Raising a lower bound with batches of operators: one B–O σ bond and one O–H σ bond of metaboric acid

Metaboric acid (BHO₂, SMILES OB=O, with its heavy atoms numbered from the left). Bond lengths in Å: O1–B 1.30; O1–H 0.95. We keep 4 electrons in 4 delocalized RHF/6-31G orbitals, named by their main parts, and freeze the other 18. Filled in the mean field: 1 = σ(O1–B) + σ(O1–H), 2 = σ(O1–B) − σ(O1–H). Empty: 3 = σ*(O1–H) + σ*(O1–B), 4 = σ*(O1–H) − σ*(O1–B).

Let a_p and b_p remove an up and a down electron from orbital p, and E_pq = a_p†a_q + b_p†b_q. Then H = Σ h_pq E_pq + ½ Σ (pq|rs) (E_pq E_rs − δ_qr E_ps) is defined by these rounded integrals, with h_pq = h_qp and (pq|rs) = (qp|rs) = (rs|pq). Any others are set to zero. That can drop small repulsion integrals. With that and the rounding, this H is only a model of the active space. Energies are in millihartree.
h11 = −3401, h22 = −2733, h33 = −1669, h44 = −1568, h12 = 2, h13 = −392, h14 = 120, h23 = 91, h24 = 347, h34 = −55
(11|11) = 806, (11|22) = 676, (11|33) = 579, (11|44) = 620, (22|22) = 680, (22|33) = 542, (22|44) = 607, (33|33) = 509, (33|44) = 505, (44|44) = 590
(12|12) = 139, (13|13) = 109, (14|14) = 55, (23|23) = 70, (24|24) = 138, (34|34) = 104
(11|12) = 14, (11|13) = 164, (11|14) = −48, (11|23) = −38, (11|24) = −120, (11|34) = −5, (22|12) = −16, (22|13) = 98, (22|14) = −48, (22|23) = −20, (22|24) = −118, (22|34) = 43, (33|12) = −44, (33|13) = 74, (33|14) = −34, (33|23) = 11, (33|24) = −37, (33|34) = 56, (44|12) = 24, (44|13) = 78, (44|14) = −40, (44|23) = −21, (44|24) = −99, (44|34) = 8
(12|13) = −5, (12|14) = −11, (12|23) = −31, (12|24) = −24, (12|34) = −96, (13|14) = −21, (13|23) = −34, (13|24) = −89, (13|34) = −6, (14|23) = −34, (14|24) = 29, (14|34) = −20, (23|24) = 42, (23|34) = 52, (24|34) = 11

E₀ is the lowest energy of this finite-basis H for N↑ = 2 up and N↓ = 2 down electrons. Write u_p = a_p†a_p and d_p = b_p†b_p for the occupations. ⟨H⟩ is linear in the moments, the expectation values of normal-ordered products, which make up the reduced density matrices (RDMs). As H is real, we can take the state to be real, so that a product and its adjoint have the same moment. We also average every state over exchanging up and down, so that ⟨d1⟩ = ⟨u1⟩ and so on. Minimizing ⟨H⟩ over all values of the moments that meet a chosen set of necessary conditions is a semidefinite program, and gives a lower bound (the variational 2-RDM method, or bootstrap).

The N-representability conditions that we impose are:
- Sum rules: ⟨(N↑ − 2)X⟩ = ⟨(N↓ − 2)X⟩ = 0, where X is 1, a_p†a_q or b_p†b_q.
- Box bounds: a product of occupations has a moment between 0 and 1, and any other moment is within ±0.5.
- ⟨A†A⟩ ≥ 0 for each single operator A that is a product of one or two creators or annihilators.
- The square O†O has ⟨O†O⟩ ≥ 0 for every real combination O of the operators in a chosen basis, so that their moment matrix ⟨A†B⟩ is positive semidefinite. It has a block for each way of changing N↑ and N↓, up to exchanging them: a†a (with b†b and 1), a†b, aa, ba, a†a†, a†b†, a and a†. Complete blocks give the P (pair), Q (hole pair) and G (particle–hole) conditions.

This H is small enough to diagonalize, so we do that first. To make a trial state, we take the main kets of the exact lowest state, and optimize and round their amplitudes. This trial state, which we don't normalize, gives an upper bound. In its kets, pq creates the singlet pair a_p†b_q† + a_q†b_p†, and pp creates a_p†b_p†.
ψ = 200|11 22⟩ − 12|11 44⟩ − 8|11 33⟩ − 8|22 33⟩ − 4|11 34⟩ − 4|12 34⟩ − 3|12 33⟩ + 3|13 24⟩ − 3|22 44⟩ + 2|12 44⟩ + |22 34⟩
Its energy is U ≈ −8385.272, and its correlation energy, counted from its first ket, is 29. The orbitals hold 1.99, 1.98, 0.01 and 0.01 electrons, each rounded separately. By the gap we mean U minus the lower bound, and by a gain or loss a rise or fall of the lower bound. We also solve with complete blocks beforehand, and use that bound and E₀ to judge our progress and decide when to stop.

We start with these operators in the basis:
Complete blocks: ba, a†a†, a†b†
The bound is then −8426.1.

For a large molecule, one solve for each operator is too slow, so here we add batches of up to 3. A candidate is an operator or small group that would give its block a negative eigenvalue at the minimizer, and its square is that of the lowest eigenvector. In each round we shortlist up to 80 candidates, by cheap estimates that use ψ. Choices are made before rounding, and ties or very near ties are broken arbitrarily. Gains, losses and computed bounds follow from the rounded gaps, so a very small gain or loss shows as zero. Moments, matrix entries, weights and other diagnostics are each rounded from unrounded values, so they can disagree in the last digits, or show as zero when small. Numbers are computed in floating point unless they are called proved. Proved bounds are rounded outwards, and the windows between them come from the printed numbers, as do percentages. By the minimizer we mean the optimal moments, taken near their analytic centre if they aren't unique.

If a square averages to −v at the minimizer, forcing it up to zero should raise the bound by about kv²/2, where k is its stiffness. A new operator often gains more than that, since it allows other squares too. One extra solve gives the stiffness of every square: 1/k = gᵀ(∇²Φ)⁻¹g, where g is the gradient of that average with respect to the independent moments, and Φ = −μ Σ log det is the interior-point solver's barrier, summed over the blocks and scalar inequalities, at the central path's point with μ = gap/200.

Candidates can overlap, if they push the minimizer the same way. With C_ij = g_iᵀ(∇²Φ)⁻¹g_j, the overlap of two is C_ij/√(C_ii C_jj), and a batch's joint estimate is the maximum of w·v − wᵀCw/2 over weights w ≥ 0. We fill batches in several ways: by violation per operator, by estimate per operator, by whatever adds most to the joint estimate per operator, and by estimate within each of the two most promising blocks, if that gives a full batch that is new. We then solve again for each batch and keep the best. The gains of single candidates and pairs are shown only for comparison, and the pairs are mostly those with the lowest and highest overlaps.

The dual solution is a certificate: it writes ⟨H⟩ as the bound plus nonnegative terms, such as weighted squares. A term's slack is its value in ψ, so the slacks add up to the gap and show where the bound, or ψ, falls short. In a tight certificate, an operator's square can therefore have a large weight only if the operator nearly annihilates ψ. A certificate's split into squares isn't unique, so squares that we quote in different places can come from different splits.

Round 1. The gap is 40.8.
The off-diagonal moments that lower the minimizer's energy most, relative to ψ, are ⟨a1†b2†b4a3⟩ = 0.11 (0.03 in ψ; coefficient −356 in ⟨H⟩, counting every term with this moment), ⟨a1†a2†a4a3⟩ = 0.12 (0.01 in ψ; coefficient −220 in ⟨H⟩), ⟨a1†b1†b3a3⟩ = −0.10 (−0.04 in ψ; coefficient 218 in ⟨H⟩) and ⟨a2†b2†b4a4⟩ = −0.10 (−0.06 in ψ; coefficient 276 in ⟨H⟩).
The candidates in any of the batches:
add | lowest eigenvector of the enlarged matrix | eigenvalue −v | eigenvector's square in ψ | k | kv²/2 | gain
a2†a4, a3†a1, b3†b1 | a2†a4 − 0.1 a3†a1 − 0.1 b3†b1 | −0.011 | 0.019 | 84000 | 5.1 | 7.3
The batches:
filled by | candidates | sum of estimates | joint estimate | gain
most violated | a2†a4, a3†a1, b3†b1 | 5.1 | 5.1 | 7.3
highest estimates | a2†a4, a3†a1, b3†b1 | 5.1 | 5.1 | 7.3
best joint estimate | a2†a4, a3†a1, b3†b1 | 5.1 | 5.1 | 7.3
We keep a2†a4, a3†a1 and b3†b1. The new certificate has a3†a1 in the square of a2†a4 − 0.1 a3†a1 − 0.08 b3†b1, with weight 916, and its cross terms with a3†a1 supply −174 of the coefficient −220 of ⟨a1†a2†a4a3⟩ in ⟨H⟩.

Round 2. The gap is 33.5.
The candidates in any of the batches:
add | eigenvector | −v | in ψ | k | kv²/2 | gain
b1†b3 | 0.7 a2†a4 − 0.7 b1†b3 − 0.1 a3†a1 − 0.06 b3†b1 | −0.0077 | 0.013 | 92000 | 2.7 | 5.4
b1†b3, b4†b2 | 0.7 a2†a4 − 0.6 b1†b3 + 0.1 b4†b2 − 0.1 a3†a1 + … | −0.028 | 0.016 | 25000 | 10 | 16.3
b2†b4 | 0.7 a2†a4 + 0.7 b2†b4 − 0.1 a3†a1 − 0.1 b3†b1 | −0.014 | 0.018 | 78000 | 7.6 | 8.7
b4†b1 | a2†a4 − 0.09 a3†a1 − 0.08 b3†b1 + 0.03 b4†b1 | −0.0012 | 0.013 | 830000 | 0.6 | 0.9
b4†b2 | a2†a4 + 0.1 b4†b2 − 0.09 a3†a1 − 0.08 b3†b1 | −0.011 | 0.011 | 130000 | 7.9 | 10.0
Some pairs of them:
one | other | overlap | gain from both
b1†b3, b4†b2 | b2†b4 | 0.49 | 17.4
b2†b4 | b4†b2 | 0.42 | 14.5
b4†b1 | b4†b2 | −0.31 | 13.2
The batches:
filled by | candidates | sum of estimates | joint estimate | gain
most violated | b2†b4; b1†b3, b4†b2 | 17.6 | 11 | 17.4
highest estimates | b4†b2; b2†b4; b1†b3 | 18.2 | 12 | 17.4
best joint estimate | b4†b2; b4†b1; b2†b4 | 16.1 | 14 | 16.1
We keep b1†b3, b2†b4 and b4†b2. To see why a2†a4 and b4†b2 go together, note that a2†a4|11 44⟩ = b4†b2|11 22⟩. These kets have amplitudes −12 and 200 in ψ, so they cancel in a2†a4 + 0.06 b4†b2. Its square averages to 0.0019 in ψ, against 0.0055 for a2†a4 alone. The new certificate has b4†b2 in the square of a2†a4 − 0.43 b1†b3 + 0.27 b2†b4 + 0.07 b4†b2 + …, with weight 966, and its cross terms with b4†b2 supply 136 of the coefficient 276 of ⟨a2†b2†b4a4⟩ in ⟨H⟩.

Round 3. The gap is 16.11.
Slack in each block or other part of the certificate, leaving out any that rounds to zero: single operators 1.2, a†a 3.0, ba 3.1, a†a† 1.4, a†b† 7.4.
Terms with most slack, taking at most one from each block: the square of a1†b1† + 0.78 a1†b2† + 0.78 a2†b1† − 0.23 a2†b2† + … with weight 329 has 4.2; the square of a2†a4 − 0.43 b1†b3 + 0.27 b2†b4 + 0.07 b4†b2 + … with weight 966 has 3.0; the square of b3a2 + b2a3 + 0.54 b4a2 + 0.54 b2a4 + … with weight 187 has 1.1.
Off the diagonal, the energy is lowered most by ⟨u1a2†a4⟩ = 0.024 (0.000 in ψ; coefficient −436 in ⟨H⟩), ⟨d2a2†a4⟩ = 0.021 (0.000 in ψ; coefficient −472 in ⟨H⟩), ⟨d1a2†a4⟩ = 0.021 (0.000 in ψ; coefficient −480 in ⟨H⟩) and ⟨d1a1†a3⟩ = −0.015 (0.000 in ψ; coefficient 656 in ⟨H⟩).
The candidates in any of the batches:
add | eigenvector | −v | in ψ | k | kv²/2 | gain
a1†a3, a4†a2, b1†b4 | 0.5 b1†b3 − 0.5 b1†b4 − 0.5 b2†b4 + 0.4 a1†a3 + … | −0.0089 | 0.0039 | 93000 | 3.7 | 5.61
a1†a4 | 0.7 a1†a4 + 0.7 a2†a4 − 0.2 b1†b3 + 0.1 b2†b4 + … | −0.0040 | 0.0028 | 110000 | 0.88 | 2.78
a2†a3 | 0.7 a2†a3 + 0.7 a2†a4 − 0.2 b1†b3 + 0.2 b2†b4 + … | −0.0040 | 0.0036 | 90000 | 0.72 | 1.87
a4†a2 | 0.7 b1†b3 − 0.5 b2†b4 − 0.5 a2†a4 − 0.08 a4†a2 + … | −0.0035 | 0.0026 | 170000 | 1.0 | 2.39
Some pairs of them:
one | other | overlap | gain from both
a1†a3, a4†a2, b1†b4 | a1†a4 | 0.60 | 5.64
a1†a4 | a2†a3 | 0.68 | 3.21
a2†a3 | a4†a2 | −0.31 | 4.15
The batches:
filled by | candidates | sum of estimates | joint estimate | gain
most violated | a1†a4; a2†a3; a4†a2 | 2.60 | 3.0 | 5.08
highest estimates | a1†a3, a4†a2, b1†b4 | 3.7 | 3.7 | 5.61
best joint estimate | a1†a3, a4†a2, b1†b4 | 3.7 | 3.7 | 5.61
We keep a1†a3, a4†a2 and b1†b4. Note that b2†b4|11 44⟩ = a4†a2|11 22⟩. These kets have amplitudes −12 and 200 in ψ, so they cancel in b2†b4 + 0.06 a4†a2. Its square averages to 0.0019 in ψ, against 0.0055 for b2†b4 alone. The new certificate has a4†a2 in the square of b1†b4 + 0.97 b2†b4 − 0.87 a1†a3 − 0.7 b1†b3 + 0.13 a4†a2 + …, with weight 371, and its cross terms with a4†a2 supply −68 of the coefficient −356 of ⟨a1†b2†b4a3⟩ in ⟨H⟩.

Round 4. The gap is 10.50.
The candidates in any of the batches:
add | eigenvector | −v | in ψ | k | kv²/2 | gain
u1 | 0.5 b2†b4 + 0.5 a2†a4 − 0.4 b1†b3 − 0.05 u1 + … | −0.0026 | 0.0042 | 86000 | 0.29 | 0.71
a3†a2 | 0.7 b1†b4 − 0.4 b2†b4 + 0.4 b1†b3 − 0.05 a3†a2 + … | −0.0019 | 0.00062 | 240000 | 0.43 | 0.51
a4†a1 | 0.9 b1†b4 + 0.4 b2†b4 − 0.3 b1†b3 + 0.06 a4†a1 + … | −0.0033 | 0.0027 | 300000 | 1.6 | 2.49
d1 | 0.5 b2†b4 + 0.5 a2†a4 − 0.4 b1†b3 − 0.05 d1 + … | −0.0026 | 0.0041 | 87000 | 0.29 | 0.72
b3†b2 | 0.5 a2†a4 − 0.5 a1†a3 + 0.4 b1†b4 + 0.04 b3†b2 + … | −0.0011 | 0.0011 | 1300000 | 0.79 | 0.90
d4 | 0.8 b1†b3 + 0.4 a1†a3 − 0.3 a2†a4 − 0.2 d4 + … | −0.00043 | 0.0014 | 1100000 | 0.10 | 0.27
a1†b1, a2†b2 | 0.7 a2†b2 + 0.7 a1†b1 | −0.0044 | 0.00044 | 220000 | 2.1 | 1.86
Some pairs of them:
one | other | overlap | gain from both
u1 | d1 | 1.00 | 0.93
a3†a2 | a1†b1, a2†b2 | 0.55 | 2.19
a4†a1 | d4 | −0.22 | 2.88
a4†a1 | a1†b1, a2†b2 | 0.35 | 3.44
The batches:
filled by | candidates | sum of estimates | joint estimate | gain
most violated | a4†a1; u1; d1 | 2.18 | 1.9 | 3.32
highest estimates | a4†a1; a1†b1, a2†b2 | 3.7 | 2.8 | 3.44
best joint estimate | a4†a1; b3†b2; d4 | 2.49 | 2.8 | 3.49
block a†a only | a4†a1; b3†b2; a3†a2 | 2.82 | 2.8 | 4.05
We keep a3†a2, a4†a1 and b3†b2.

Round 5. The gap is 6.45.
Slack by part: single operators 0.7, a†a 1.1, ba 1.5, a†a† 1.9, a†b† 1.3.
Terms with most slack: the square of a1†a3† + 0.89 a2†a4† + 0.18 a1†a4† + 0.17 a2†a3† + … with weight 336 has 1.3; the square of b1†b4 + 0.89 b2†b4 − 0.81 b1†b3 − 0.27 a1†a3 + … with weight 630 has 0.9; the square of b3a2 + b2a3 + 0.49 b4a2 + 0.49 b2a4 + … with weight 148 has 0.9.
The candidates in any of the batches:
add | eigenvector | −v | in ψ | k | kv²/2 | gain
1 | 0.6 b2†b4 + 0.5 a2†a4 − 0.4 b1†b3 − 0.05 + … | −0.0021 | 0.0028 | 92000 | 0.20 | 0.49
d1 | 0.6 b2†b4 + 0.5 a2†a4 − 0.4 b1†b3 − 0.05 d1 + … | −0.0023 | 0.0030 | 82000 | 0.22 | 0.54
b1†b2 | 0.9 b1†b4 + 0.5 b1†b2 + 0.2 b1†b3 + 0.03 a2†a4 + … | −0.0012 | 0.0010 | 1000000 | 0.72 | 0.43
d2 | 0.6 b2†b4 + 0.5 a2†a4 − 0.5 b1†b3 − 0.05 d2 + … | −0.0023 | 0.0030 | 82000 | 0.22 | 0.56
b2†b3 | 0.8 b2†b3 − 0.6 b1†b4 + 0.06 a3†a2 + 0.04 a1†a3 + … | −0.0027 | 0.00060 | 340000 | 1.2 | 1.73
d3 | 0.7 b2†b4 + 0.5 b1†b4 + 0.4 d3 + 0.3 a2†a4 + … | −0.0012 | 0.0011 | 1000000 | 0.72 | 0.48
b3†b4 | 0.9 b1†b4 + 0.4 b3†b4 − 0.1 b2†b4 − 0.03 a3†a2 + … | −0.0013 | 0.0013 | 860000 | 0.73 | 0.44
Some pairs of them:
one | other | overlap | gain from both
1 | d1 | 1.00 | 1.00
1 | b1†b2 | −0.09 | 0.97
1 | d2 | 1.00 | 1.00
b2†b3 | d3 | 0.10 | 2.31
The batches:
filled by | candidates | sum of estimates | joint estimate | gain
most violated | b2†b3; d2; d1 | 1.64 | 1.6 | 2.63
highest estimates | b2†b3; b1†b2; b3†b4 | 2.65 | 1.6 | 2.22
best joint estimate | b2†b3; d3; 1 | 2.12 | 2.1 | 2.77
We keep the constant, b2†b3 and d3.

Round 6. The gap is 3.68.
The candidates in any of the batches:
add | eigenvector | −v | in ψ | k | kv²/2 | gain
a1†a4 | 0.7 b1†b4 + 0.6 a1†a4 − 0.4 b2†b3 + 0.07 a2†a4 + … | −0.0017 | 0.00015 | 340000 | 0.49 | 0.66
a2†a3 | 0.7 a2†a3 + 0.6 b2†b3 − 0.3 b1†b4 + 0.2 a2†a4 + … | −0.0015 | 0.00022 | 390000 | 0.44 | 0.75
u3 | 0.6 b2†b4 + 0.4 b1†b4 + 0.4 u3 − 0.3 d3 + … | −0.00046 | 0.0011 | 220000 | 0.02 | 0.05
u4 | 0.8 b1†b3 + 0.4 a1†a3 + 0.2 a2†a4 − 0.2 u4 + … | −0.00027 | 0.00072 | 960000 | 0.03 | 0.06
b4†b1 | 0.7 b2†b3 − 0.5 b1†b4 + 0.4 a2†a4 + 0.024 b4†b1 + … | −0.00040 | 0.00029 | 3200000 | 0.26 | 0.25
Some pairs of them:
one | other | overlap | gain from both
a1†a4 | a2†a3 | 0.50 | 1.18
a1†a4 | u4 | −0.17 | 0.75
a2†a3 | b4†b1 | 0.38 | 0.86
u4 | b4†b1 | −0.06 | 0.33
The batches:
filled by | candidates | sum of estimates | joint estimate | gain
most violated | a1†a4; a2†a3; u3 | 0.95 | 0.67 | 1.23
highest estimates | a1†a4; a2†a3; b4†b1 | 1.19 | 0.67 | 1.23
best joint estimate | a1†a4; a2†a3; u4 | 0.96 | 0.74 | 1.28
We keep a1†a4, a2†a3 and u4.

Round 7. The gap is 2.397.
Slack by part: a†a 0.98, ba 0.40, a†a† 0.60, a†b† 0.42.
Terms with most slack: the square of b1†b3 − 0.76 a2†a4 + 0.67 a1†a3 − 0.49 a2†a3 + … with weight 424 has 0.5; the square of a1†a4† − 0.68 a1†a3† − 0.51 a2†a3† + 0.27 a2†a4† + … with weight 928 has 0.33.
The candidates in any of the batches:
add | eigenvector | −v | in ψ | k | kv²/2 | gain
u1 | 0.8 b1†b3 + 0.3 u1 + 0.2 b2†b4 − 0.3 + … | −0.00022 | 0.0010 | 1400000 | 0.034 | 0.061
a1†a2, a3†a4 | 0.6 a1†a2 − 0.5 b2†b3 − 0.4 a3†a4 + 0.3 b1†b4 + … | −0.00080 | 0.00058 | 420000 | 0.13 | 0.182
u2 | 0.6 b1†b3 + 0.4 b2†b4 − 0.4 u4 − 0.3 u2 + … | −0.00030 | 0.00093 | 570000 | 0.026 | 0.053
d1 | 0.7 a1†a3 + 0.4 d1 + 0.3 a2†a4 − 0.3 + … | −0.00029 | 0.0010 | 700000 | 0.029 | 0.061
a1†b1, a2†b2 | 0.7 a2†b2 + 0.7 a1†b1 | −0.0014 | 0.00045 | 110000 | 0.11 | 0.053
Some pairs of them:
one | other | overlap | gain from both
u1 | a1†a2, a3†a4 | 0.24 | 0.206
u1 | d1 | 0.62 | 0.082
a1†a2, a3†a4 | d1 | 0.04 | 0.220
u2 | d1 | 0.94 | 0.090
The batches:
filled by | candidates | sum of estimates | joint estimate | gain
most violated | a1†b1, a2†b2; u2 | 0.136 | 0.11 | 0.090
highest estimates | a1†a2, a3†a4; u1 | 0.164 | 0.14 | 0.206
best joint estimate | a1†a2, a3†a4; d1 | 0.159 | 0.16 | 0.220
We keep a1†a2, a3†a4 and d1.

Round 8. The gap is 2.177.
The candidates in any of the batches:
add | eigenvector | −v | in ψ | k | kv²/2 | gain
b2†b1, b4†b3 | 0.6 a1†a2 − 0.5 a3†a4 + 0.5 b4†b3 − 0.4 b2†b1 + … | −0.0018 | 0.00082 | 74000 | 0.12 | 0.144
b3†b4 | 0.7 a1†a2 − 0.4 b3†b4 − 0.4 a3†a4 − 0.2 + … | −0.00058 | 0.00075 | 300000 | 0.050 | 0.073
b4†b1 | 0.5 a1†a4 − 0.4 a1†a2 − 0.4 a2†a3 + 0.03 b4†b1 + … | −0.00011 | 0.00036 | 1600000 | 0.010 | 0.027
a1†b1, a3†b3, a4†b4 | 0.7 a4†b4 − 0.5 a1†b1 + 0.4 a3†b3 | −0.00083 | 0.0011 | 120000 | 0.041 | 0.019
Some pairs of them:
one | other | overlap | gain from both
b2†b1, b4†b3 | b3†b4 | 0.66 | 0.161
b3†b4 | b4†b1 | −0.14 | 0.116
b3†b4 | a1†b1, a3†b3, a4†b4 | 0.47 | 0.080
The batches:
filled by | candidates | sum of estimates | joint estimate | gain
most violated | b2†b1, b4†b3; b3†b4 | 0.170 | 0.11 | 0.161
highest estimates | b2†b1, b4†b3; b3†b4 | 0.170 | 0.11 | 0.161
best joint estimate | b2†b1, b4†b3; b4†b1 | 0.130 | 0.12 | 0.172
block a†b only | a1†b1, a3†b3, a4†b4 | 0.041 | 0.043 | 0.019
We keep b2†b1, b4†b1 and b4†b3.

With 24 operators added, the bound is −8387.277 and the gap is 2.005. We stop here to keep the program small.

Gains from completing one block: a†a → 0.077; a†b → 0.733; aa → 0.000.
Completing every block, which gives all of P, Q and G, would leave a gap of 0.890. Adding the T1 and T2 conditions as well, ⟨O†O + OO†⟩ ≥ 0 for every cubic O, would leave 0.413.

Call an orbital full if it holds over 1.5 electrons in ψ, empty if under 0.5, and otherwise half-full. This is what the bound loses when a whole class of operators is taken out of the basis, leaving aside the constant and any linear operators:
takes electrons from | puts them into | operators | loss
full | full | 3 | 0.302
empty | full | 8 | 37.4
full | empty | 8 | 37.4
empty | empty | 4 | 0.352
full, full | – | 4 | 1.89
empty, full | – | 8 | 0.109
empty, empty | – | 4 | 103.9
– | full, full | 5 | 139.8
– | empty, full | 12 | 1.97
– | empty, empty | 5 | 3.33

The sum-of-squares certificate for the conditions that we chose, rounded to rational numbers and verified in exact arithmetic, proves E₀ ≥ −8387.278. These are some of its main squares:
weight | operator | slack
985 | a2†a4 − 0.51 a1†a3 + 0.34 a1†a4 + 0.24 b2†b4 + … | 0.35
664 | a1†a4† − 0.65 a2†a3† + 0.12 a2†a4† + … | 0.20
617 | a1†a3 − 0.42 b2†b4 + 0.36 b1†b3 − 0.24 b2†b3 + … | 0.59
500 | a1†a4 − 0.98 a2†a3 − 0.33 b2†b3 + 0.29 b1†b4 + … | 0.10
256 | a1†b1† + 0.69 a2†b2† + 0.16 a1†b3† + 0.16 a3†b1† + … | 0.05
162 | b3a3 + 0.74 b4a4 + 0.21 b4a3 + 0.21 b3a4 + … | 0.04
Since a2†a4 takes an electron from the nearly empty orbital 4, it nearly annihilates ψ, and its square averages to only 0.0055 there.
Since a1†a4† puts an electron into the nearly full σ(O1–B) + σ(O1–H), it nearly annihilates ψ, and its square averages to only 0.0030 there.

With the trial state, we have proved −8387.278 ≤ E₀ ≤ −8385.271, a window of 2.007, or 6.9% of ψ's correlation energy. Our earlier diagonalization gave E₀ ≈ −8385.684, so the lower bound is off by 1.594 and the upper by 0.413.